A two-dimensional donor with Rashba coupling, in an in-plane Zeeman field

In effective atomic units, H = ½p² + 2(σ_xp_y − σ_yp_x) − 0.25σ_x − 1/r, with Pauli matrices σ. Enclose E, the lowest level with even parity under x → −x combined with σ_x, in the 2D continuum.

Bounds are rounded outwards (lower ones down, upper ones up). Gaps and percentages come from the printed numbers.

Without the attraction, H₀ has the lowest band ½p² − √((2p_y − 0.25)² + (2p_x)²). At its minimum the spin lies along the field, and the energy is E₀ = −2²/2 − 0.25 = −2.25. Below, a label (m, spin) stands for its normalized projection on the mirror sector, so that m = 0 with ↑ has the spinor (|↑⟩ + |↓⟩)/√2.

Absorbing the coupling into a matrix gauge field costs at most (4 + 4)/2, so the diamagnetic inequality gives E ≥ −2 − 4 − 0.25 = −6.25. Giving 0.245p² to the attraction puts its lowest level in this sector, n = 1/2, at −2/0.49. Then the band of H₀ − 0.245p² starts at −2²/1.02 − 0.25 = −851/204. Together, E ≥ −8.254. From above, the trial function e^(−λr) with n, m, spin = 1/2, 0, ↑ has ⟨H⟩ = 0.5λ² − 2λ − 0.25, and λ = 2 gives E ≤ −2.25.

To prove E ≥ ε, show that H − ε has no negative eigenvalue. For a share t of the kinetic energy, write H − ε = [t(p² + λ²)/2 − 1/r] + W. The bracket is diagonal in the Sturmians, which are Coulomb functions with the common exponent λ and ⟨1/r⟩ = 1. Its entries are tλn − 1, with n = radial nodes + |m| + ½, so only the first few are negative. If W ≥ 0, then W ≥ WP(PWP)⁻¹PW for any projector P (Aronszajn), and with P on a few Sturmians that leaves a finite matrix. For one function φ, with w = ⟨s, Wφ⟩ on each Sturmian s, the determinant changes sign, so that one negative eigenvalue is lifted, if ⟨φ, Wφ⟩ + Σw²/(tλn − 1) < 0. Sturmians left out of a table have w = 0.

Take t = 0.38, λ = 3.5 and ε = −5.83. Then the band of H₀ − 0.19p² starts at −2²/1.24 − 0.25 = −431/124. That is at least ε + tλ²/2 = −3.5025, so W ≥ 0. For the single Sturmian φ with n, m, spin = 1/2, 0, ↑,
  Wφ = [1.085/r − 0.295 + 2(σ_xp_y − σ_yp_x) − 0.25σ_x]φ.
The table has each operator's element between s and φ at λ = 1. By scaling, w is their sum with the weights −0.295/3.5 ≈ −0.084286, 2 and −0.25/3.5 ≈ −0.071429, plus 1.085 for s = φ.
s (n, m, spin) | overlap | σ_xp_y − σ_yp_x | σ_x | w | tλn − 1 | w²/(tλn − 1)
1/2, 0, ↑ | 1/2 | 0 | 1/2 | 1.0071 | −0.335 | −3.0276
3/2, 0, ↑ | −1/2 | 0 | −1/2 | 0.077858 | 0.995 | 0.00609
3/2, 1, ↓ | 0 | √2/2 | 0 | 1.4142 | 0.995 | 2.0100
The last column and ⟨φ, Wφ⟩ = 1.0071 add up to −0.0044 < 0. That lifts the bracket's only negative entry, so E ≥ −5.83.

A mixture φ = Σ c·s does better, at t = 0.44, λ = 2.5 and ε = −5.27. Then the band of H₀ − 0.22p² starts at −2²/1.12 − 0.25 = −107/28. That covers ε + tλ²/2 = −3.895. With ⟨X⟩ for ⟨s, Xφ⟩ at λ = 2.5,
  w = ⟨s, Wφ⟩ = 1.4·n·c + 2.145⟨1⟩ + 2⟨σ_xp_y − σ_yp_x⟩ − 0.25⟨σ_x⟩.
s (n, m, spin) | c | ⟨1⟩ | ⟨σ_xp_y − σ_yp_x⟩ | ⟨σ_x⟩ | w | tλn − 1 | w²/(tλn − 1)
1/2, 0, ↑ | 20 | 3.600 | −4.950 | 3.600 | 10.92 | −0.45 | −265.0
3/2, 0, ↑ | 2 | −2.400 | −1.225 | −2.400 | −2.798 | 0.65 | 12.04
3/2, 1, ↑ | 0 | 0 | 0 | −3.8536 | 0.9634 | 0.65 | 1.4
3/2, 1, ↓ | −7 | −3.854 | 14.85 | 0 | 6.733 | 0.65 | 69.74
5/2, 0, ↑ | −1 | −1.800 | 4.950 | −1.800 | 2.989 | 1.75 | 5.105
5/2, 1, ↑ | 0 | 0 | 0 | 1.425 | −0.3563 | 1.75 | 0.073
5/2, 1, ↓ | −1 | 1.425 | 2.449 | 0 | 4.455 | 1.75 | 11.34
7/2, 0, ↑ | 0 | 0.6000 | 1.225 | 0.6000 | 3.587 | 2.85 | 4.515
7/2, 1, ↑ | 0 | 0 | 0 | 0.5657 | −0.1414 | 2.85 | 0.0070
7/2, 1, ↓ | 0 | 0.5657 | −1.732 | 0 | −2.251 | 2.85 | 1.778
Here Σ cw = 158.2 and the last column sums to −159.0. Their total is negative, so E ≥ −5.27.

Now P takes all Sturmians with n ≤ N. The upper bound is Rayleigh–Ritz's in the same shells, with its own λ, and both are checked in interval arithmetic.
N | functions | λ | t | lower | upper | gap/binding | seconds, given λ
1/2 | 1 | 3.5 | 0.38 | −5.83 | −2.2 | 1.2 | 0.009
3/2 | 4 | 3 | 0.39 | −5.36 | −4.96 | 0.14 | 0.009
5/2 | 9 | 3 | 0.38 | −5.237 | −5.166 | 0.024 | 0.009
9/2 | 25 | 3 | 0.38 | −5.21273 | −5.21120 | 5.2e-4 | 0.01
13/2 | 49 | 3 | 0.38 | −5.212210 | −5.212179 | 1.0e-5 | 0.01
19/2 | 100 | 3 | 0.38 | −5.212199217 | −5.212199134 | 2.8e-8 | 0.02
The binding energy obeys 2.962199134 ≤ E₀ − E ≤ 2.962199217, and relative gaps use its lower end. The earlier lower bounds fall short of the best upper one by 35% (diamagnetic inequality), 103% (shared kinetic energy), 21% (one-function projection) and 2.0% (mixture).

Perturbation theory from −2 adds −0.25 at first order, and −4 (|m| = 1) at second order. Its total, −6.25, is below the best lower bound by 35% of the binding energy.

Keeping only the lowest angular momenta, at N = 13/2 and the same λ, with t searched afresh:
max abs(m) | its weight in ψ at N = 19/2 (uncertified) | lower | upper
0 | 0.6753 | −5.75 | −2.2
1 | 0.3241 | −5.21309 | −5.2097
2 | 5.7e-4 | −5.212211 | −5.212176
3 | 7.3e-7 | −5.212210 | −5.212179
4 | 8.2e-10 | −5.212210 | −5.212179

The best Ritz function's moments (uncertified), with the first trial's in brackets, are ⟨1/r⟩ ≈ 4.78 (4.00), ⟨r⟩ ≈ 0.395 (0.500), ⟨σ_xp_y − σ_yp_x⟩ ≈ −2.64 (0) and ⟨σ_x⟩ ≈ 0.717 (1.00).

Varying a factor on the coupling:
factor | E₀ | binding at least | at most
0.3 | −0.43 | 2.1389 | 2.1390
0.7 | −1.23 | 2.5796 | 2.5798
1 | −2.25 | 2.9621 | 2.9622
1.4 | −4.17 | 3.4702 | 3.4703

The sector's lowest level of H + gσ_x is concave in g, and its slope is the mean ⟨σ_x⟩. So the chords between lower bounds at ±g and E ≤ −5.212199134 enclose that mean.
g | lower at g | lower at −g | mean ≥ | ≤
0.07 | −5.162481787 | −5.262787532 | 0.710 | 0.723
0.007 | −5.207187328 | −5.217219811 | 0.7159 | 0.7173
0.0008 | −5.211625988 | −5.212772560 | 0.71643 | 0.71679